A ring of 14 squares around 1/4 of a flux quantum

A · · · ·
B C D E ·
F ○ ○ G ·
H ○ ○ I J
K L M N ·

A flux f = 1/4 threads the hole ○, and the lettered unit squares are field-free, with Neumann walls. Bound the lowest eigenvalue λ₁ of the continuum magnetic Laplacian.

Bounds, including those on the difference between two levels, are rounded outwards (lower ones down, upper ones up). Gaps and that difference come from the printed bounds.

For an upper bound, let ψ have constant modulus, and let its phase change only across the strips from the hole to the outside: C, D, F, G, H, L and M of length 1; IJ of length 2. They add like resistors, to Σ1/length = 15/2, so λ₁ ≤ (π/2)²/(14×15/2) ≤ 0.0235.

From below, split ψ into its means on the squares and a remainder, which costs at least π². That gives 1/λ₁ ≤ 1/a + 1/π², where a is the lowest level of the squares' graph Laplacian, with the phase π/2 on KL. Less 0.0146, that matrix has these Gaussian pivots:

square | neighbours | diagonal | pivot
A | B | 0.9854 | 0.985
B | A C F | 2.9854 | 1.971
C | B D | 1.9854 | 1.478
D | C E | 1.9854 | 1.309
E | D G | 1.9854 | 1.221
F | B H | 1.9854 | 1.157
G | E I | 1.9854 | 1.127
H | F K | 1.9854 | 1.091
I | G J N | 2.9854 | 2.073
J | I | 0.9854 | 0.503
K | H L | 1.9854 | 1.047
L | K M | 1.9854 | 1.030
M | L N | 1.9854 | 1.015
N | I M | 1.9854 | 0.00024

All 14 are positive, so a > 0.0146 and λ₁ ≥ 0.0145. On Crouzeix–Raviart triangles of diameter h:

h | edges | Liu's bound | linear Ritz | gap/Ritz | time
1 | 98 | 0.0159 | 0.0193 | 18% | 10 ms
1/2 | 364 | 0.0167 | 0.0182 | 8.2% | 30 ms
1/4 | 1400 | 0.01714 | 0.01768 | 3.1% | 40 ms
1/8 | 5488 | 0.01730 | 0.01752 | 1.3% | 0.2 s

Given Liu's bound on a higher level, Lehmann–Goerisch with quartic elements encloses two.

f | graph bound | given | λ₁ | λ₂ | strips' bound
1/10 | 0.00233 | λ₃ ≥ 0.332 | 0.002794 to 0.002795 | 0.2063 to 0.2064 | π²/2625 ≤ 0.00376
1/5 | 0.00936 | λ₃ ≥ 0.376 | 0.01115 to 0.01116 | 0.1693 to 0.1694 | 4π²/2625 ≤ 0.0151
1/4 | 0.0145 | λ₃ ≥ 0.4 | 0.01740 to 0.01741 | 0.1504 to 0.1505 | π²/420 ≤ 0.0235
3/10 | 0.0209 | λ₃ ≥ 0.423 | 0.02500 to 0.02501 | 0.1322 to 0.1323 | 3π²/875 ≤ 0.0339
2/5 | 0.0369 | λ₃ ≥ 0.464 | 0.04418 to 0.04419 | 0.09850 to 0.09852 | 16π²/2625 ≤ 0.0602
9/20 | 0.0464 | λ₃ ≥ 0.477 | 0.05559 to 0.05560 | 0.08341 to 0.08343 | 27π²/3500 ≤ 0.0762
1/2 | 0.0550 | λ₃ ≥ 0.482 | 0.06552 to 0.06553 | 0.07225 to 0.07227 | π²/105 ≤ 0.0940

At f = 1/2 they avoid crossing by 0.00672 to 0.00675, and the lower quartic state has these probabilities, in percent and uncertified:

 9.5    ·    ·    ·    ·
 8.1 10.2 12.2 12.9    ·
 4.4    ○    ○ 11.7    ·
 1.2    ○    ○  9.3 10.3
 0.1  0.6  3.1  6.4    ·